7 + 4 unequal charges on the sphere S² with the Gaussian core exp(−3r²)

11 classical particles lie on the unit sphere in ℝ³: 7 of kind A with charge q = 1 and 4 of kind B with charge q = 2. A pair at chord distance r has the energy qq′ times exp(−3r²). Enclose the lowest total energy E₀.

Bounds are rounded outwards (lower ones down, upper ones up). Unless stated otherwise, gaps come from the printed bounds, and shares of the gap are rounded so that they add up.

With t = x·y = 1 − r²/2, two unit charges have f(t) = exp(6t − 6). The zonal polynomials of S² are P₁ = t, P₂ = (3t² − 1)/2, P₃ = (5t³ − 3t)/2, P₄ = (35t⁴ − 30t² + 3)/8, … By the addition theorem, Σ_ij z_i z_j P_k(t_ij) ≥ 0 for any weights z.

First take z = q. Then any h = Σ c_k P_k ≤ f with c₁, c₂, … ≥ 0 gives E₀ ≥ [225c₀ − 23h(1)]/2, as Σq = 15 and Σq² = 23. That is the Delsarte–Yudin problem for M = 225/23 ≈ 9.783 equal particles. If their low multipoles vanished, a particle's partners would have Σ t^j = M⟨t^j⟩ − 1, with the uniform average ⟨t^j⟩, that is −1, 2.2609, −1, 0.9565, −1, … The best h of degree m touches f at the nodes t of their Gauss or Radau rule, with weights w, and proves 11.5 Σ w f. The table uses the unrounded t and w.
m | t (w) | f(t) | lower bound
1 | −0.114 (8.78) | 0.001252 | 0.12
2 | −1 (2.09), 0.162 (6.7) | 6.144×10⁻⁶, 0.006552 | 0.504
3 | −0.671 (3.87), 0.325 (4.91) | 4.427×10⁻⁵, 0.01742 | 0.986
4 | −1 (0.48), −0.580 (3.67), 0.345 (4.64) | 6.144×10⁻⁶, 7.656×10⁻⁵, 0.01965 | 1.052

A single h touches f at the same t for all pairs, whatever their charges. Instead give pairs of the kinds a and b their own h_ab = c_ab + Σ G_k[a, b] P_k ≤ f. If the matrices G_k are positive semidefinite, each multipole term T_k = ½ Σ_ij q_i q_j G_k[a_i, a_j] P_k(t_ij) is nonnegative, and E is a constant plus Σ_pairs qq′(f − h_ab) + Σ T_k. A certificate of degree 4, checked in interval arithmetic, is
h_AA = 0.049656 + 0.12441 P₁ + 0.12928 P₂ + 0.08492 P₃ + 0.0304 P₄
h_AB = 0.037568 + 0.08859 P₁ + 0.08659 P₂ + 0.04956 P₃ + 0.01399 P₄
h_BB = 0.027615 + 0.06309 P₁ + 0.058 P₂ + 0.02897 P₃ + 0.00644 P₄
The G_k pass an exact positivity test, with determinants 8.4×10⁻⁷, 4.1×10⁻⁷, 3.9×10⁻⁶, 5.6×10⁻⁸. The constant is qq′c_ab for each pair, less ½q² Σ_k G_k[a, a] for each particle:
E₀ ≥ 21 × 0.049656 + 56 × 0.037568 + 24 × 0.027615 − 3.5 × 0.36901 − 8 × 0.1565 = 1.265809.

Semidefinite programs give the best certificates. The middle columns are the dual optimum's nearest shell with at least 0.05 partners, as t (partners), and are uncertified.
degree | A around A | A around B | B around B | lower bound | seconds
1 | −0.059 (6) | −0.11 (7) | −0.16 (3) | 0.13 | 0.09
2 | 0.242 (4.96) | 0.169 (4.8) | 0.096 (2.69) | 0.540 | 0.08
4 | 0.506 (2.8) | 0.362 (3.37) | 0.248 (1.9) | 1.2663 | 0.2
5 | 0.499 (2.95) | 0.366 (3.15) | 0.256 (2.04) | 1.2671 | 0.2
9 | 0.495 (3.04) | 0.374 (2.98) | 0.253 (2.13) | 1.2713 | 0.4
16 | 0.497 (2.98) | 0.373 (3.07) | 0.252 (2.07) | 1.2714 | 0.7

The best of 800 numerical descents (point group C1) has its nearest pairs in these ranges (up to four in a row).
pairs | t (partners) | energy of all such pairs
A around A | 0.58 to 0.54 (1.71), 0.4 to 0.37 (0.57), 0.21 (0.29), −0.26 to −0.33 (0.86) | 0.4976
A around B | 0.45 to 0.36 (2.75), 0.29 to 0.22 (0.75), 0.12 (0.25), −0.2 (0.25) | 0.7218
B around B | 0.27 to 0.23 (1.5), −0.72 to −0.75 (1), −0.83 (0.5) | 0.1324
So 1.2714 ≤ E₀ ≤ 1.3518. Relative to the upper bound, the gap is 22% with a single h of degree 4, and with matrices 90% at degree 1, 60% at 2, 6.3% at 4, 6.3% at 5, 6.0% at 9 and 5.9% at 16.

From unrounded values, the last gap comes from f − h on AA pairs (31%), f − h on AB pairs (26%), T₃ (11%), T₄ (11%) and other terms, each no larger (21% in all). In the degree-16 certificate, the top eigenvectors of G₁, G₂, …, times the charges, weight a B 1.43, 1.32, 1.15, 0.84, −0.26 times as much as an A, against the charge ratio 2.